NO¹⁴⁺ at a bond length of 0.6: finding a lower bound with a short, complete proof

An electron moves around two fixed nuclei on the z axis: A, of charge 8, at z = −0.3, and B, of charge 7, at z = 0.3. Its distances are a from A and b from B. E is the ground-state energy. In atomic units, without the constant Coulomb energy between A and B,
  H = −∇²/2 + V, with V = −8/a − 7/b.
A large variational calculation gives a computed E, which guides the searches but is not used in the proofs. The task is to prove a lower bound without a basis set, and to find an upper bound.

Use the prolate spheroidal coordinates λ = 5(a + b)/3 and μ = 5(a − b)/3, and let p = λ² − μ², so that λ ≥ 1, −1 ≤ μ ≤ 1 and V = 10μ/(3p) − 50λ/p. The lowest state is unique and has no nodes, so it is a function of λ and μ. With Δ = ∇²,
  |∇λ|² = 100(λ² − 1)/(9p), |∇μ|² = 100(1 − μ²)/(9p), ∇λ·∇μ = 0, Δλ = 200λ/(9p), Δμ = −200μ/(9p).

The local energy of φ = exp(−S) is
  W = Hφ/φ = V + ΔS/2 − |∇S|²/2.
For any state ψ of this form, integration by parts gives ⟨ψ|H − W|ψ⟩ = ∫|∇ψ − ψ∇φ/φ|²/2 ≥ 0, so E ≥ inf W (Barta's inequality). Here S must be finite inside the region. It may have cusps, but no kink across a surface, which would add a delta function to W. To be checked by hand, the proof must be short, so allow at most 25 terms in the numerator of W minus a constant, as one fraction in λ and μ. Limits are for ε → 0⁺. Proved bounds are rounded outwards, the window comes from the printed bounds, and its percentage is rounded up.

A beam search adds simple terms to S one at a time, within that limit, with constants sized from the variational calculation. At each step it keeps up to three forms of S, judged by their gap to the computed E and the length of the numerator, and in all it tries about 70. The steps below retrace the start of the winning form, and show in hindsight that all but the last fall short of the final bound. Each new term is compared with others that are picked afterwards, from those that do clearly worse, or from the best few of those that are too long for the search.

Start with S = αλ + βμ, for which
  W = −50α²(λ² − 1)/(9p) − 50β²(1 − μ²)/(9p) + 50(2α − 9)λ/(9p) + 10(3 − 10β)μ/(9p).
A search over simple configurations finds a few that bound inf W from above.
  At λ = 1, μ = 1 − ε (at B), εW tends to C₁ = 50α/9 − 50β/9 − 70/3, which must not be negative.
  At λ = 1 + ε, μ = −1 (at A), εW tends to C₂ = 50α/9 + 50β/9 − 80/3, which must not be negative.
  At λ = 1.5, μ = −1 (on the axis, 0.15 from A), W is W₁ = −50α²/9 + 40α/3 + 80β/9 − 188/3.
So inf W ≤ W₁ + 18C₁/5 + 2C₂ = −50α²/9 + 400α/9 − 200 = −1000/9 − 50(α − 4)²/9. Whatever the coefficients, that is at most −111.

Some candidates for a term γf, with all the coefficients optimized (computed):
  f | terms in the numerator | best γ | inf W
  ln(λ² + μ²) | 19 | no gain (meaning under about 1% of what is left to gain)
  ln(4 − μ) | 11 | 33 | −47
  λ/(1 + λ) | 14 | no gain
  ln(2 + μ) | 11 | 6.2 | −55
The winning form has f = ln(4 − μ), for which Δf = (200μ/(4 − μ) − 100(1 − μ²)/(4 − μ)²)/(9p), so that S = αλ + βμ + γ ln(4 − μ).
The winning form has two more terms, μ⁴ and ln(1.2 + μ), which raise inf W to about −45.3 (computed). But no short proof is found beyond this step, so stop here.
This step's optimum has α ≈ 2.62, β ≈ 8.87 and γ ≈ 32.5, and gives inf W ≈ −46.9. To leave room to round the coefficients, aim for E ≥ −47. No short proof of that is found, so settle for E ≥ −48. The best bound proved along the way is E ≥ −45.8, with S = 13λ/5 + 53μ/5 + 391 ln(4 − μ)/10 + μ⁴/8, but its proof is not short enough to check by hand.

Round the coefficients to fractions one at a time, optimizing the rest again. Repeat with larger denominators, and keep the shortest proof found. With S = 8λ/3 + 9μ + 98 ln(4 − μ)/3,
  p(V + 48) = 48λ² − 50λ + 10μ/3 − 48μ²
  pΔS/2 = 800λ/27 − 100μ + 9800μ/(27(4 − μ)) − 4900(1 − μ²)/(27(4 − μ)²)
  p|∇S|²/2 = 3200(λ² − 1)/81 + 50(1 − μ²)(9 − 98/(3(4 − μ)))²/9
The variables separate, as p(W + 48) = F + G with
  F = 3200/81 − 550λ/27 + 688λ²/81
  G = −290μ/3 − 48μ² + 9800μ/(27(4 − μ)) − 4900(1 − μ²)/(27(4 − μ)²) − 50(1 − μ²)(9 − 98/(3(4 − μ)))²/9
Numerically, F is lowest near λ = 1.20, at 27.29, and G near μ = 0.85, at −26.87. As p > 0, it is enough to prove F ≥ 27 and G ≥ −27.
Clearing the denominators of F,
  N = 81(F − 27) = 1013 − 1650λ + 688λ²
Put λ = 1 + w, with w ≥ 0. Then
  N = 51 − 274w + 688w²
Rounding each coefficient down gives N ≥ Q, where
  Q = 51 − 280w + 680w²
    Its terms come closest to cancelling near w = 0.27, so try simple squares, including some that are small there, and choose among them by linear programming:
    = 10(2 − 7w)² + 11 + 190w²
Clearing the denominators of G,
  M = 81(27 + G)(4 − μ)² = 15292 + 1824μ − 43531μ² − 3726μ³ + 32562μ⁴
Put μ = 1 − 2v, with 0 ≤ v ≤ 1. Then
  M = 2421 − 67664v + 562652v² − 1012176v³ + 520992v⁴
    Its terms come closest to cancelling near v = 0.9, so try simple squares, including some that are small there, and choose among them by linear programming:
    = 79(7 − 99v + 104v²)²/2 + 470(1 − 14v + 13v²)² + 4v(1 − v)²(50 + 3489v) + 31/2 + 43v + 209v²/2 + 374v⁴
In the final forms, every term is a product of squares and of factors that are nonnegative in the allowed ranges, so W ≥ −48 everywhere, and E ≥ −48.

For an upper bound, try ψ = P exp(−S), with S = αλ and P a polynomial. With the parameters optimized (computed), a constant polynomial gives −37.89. Add up to three more terms, one at a time, for as long as each closes at least 5% of the gap to the computed E and leaves the working short.
For the first of them, 10 candidates are tried. The best, and a few of those that do clearly worse, would give:
  μ²: −42.35
  μ: −39.26
  λ²: −37.89
  λμ²: −42.27
  λ³: −37.89
Keep μ².
The other nine are tried for the next term, and are listed in the same way:
  λμ: −43.23
  λ²μ²: −42.35
  μ: −43.45
  λ: −42.35
Keep μ.
The other eight are tried for the next term, and are listed in the same way:
  μ³: −44.00
  λμ²: −43.45
  λ²μ²: −43.45
Keep μ³.

Take S = 18λ/7 and P = 3 + 9μ² − 4μ − 5μ³. By the variational principle E ≤ ⟨WP² + |∇P|²/2⟩/⟨P²⟩, where ⟨X⟩ is the mean of X with weight exp(−2S). Here
  W = V + ΔS/2 − |∇S|²/2 = 10(540 − 315λ + 49μ − 540λ²)/(147p)
  P² = 9 − 24μ + 70μ² − 102μ³ + 121μ⁴ − 90μ⁵ + 25μ⁶
  |∇P|²/2 = 50(16 − 144μ + 428μ² − 396μ³ − 219μ⁴ + 540μ⁵ − 225μ⁶)/(9p)
The volume element is proportional to λ² − μ², with μ from −1 to 1 and λ from 1 to ∞. Every integrand is then a polynomial times exp(−kλ), and the integrals Aₙ of λⁿ exp(−kλ) obey Aₙ = A₀ + nAₙ₋₁/k.
With the exact means, ⟨P²⟩ ≈ 45.051 and ⟨WP² + |∇P|²/2⟩ ≈ −1982.0, which proves E ≤ −43.99.

Together, −48 ≤ E ≤ −43.99, a window of 4.01. The continuum starts at 0, so the state is bound, and the window is at most 9.2% of its binding energy.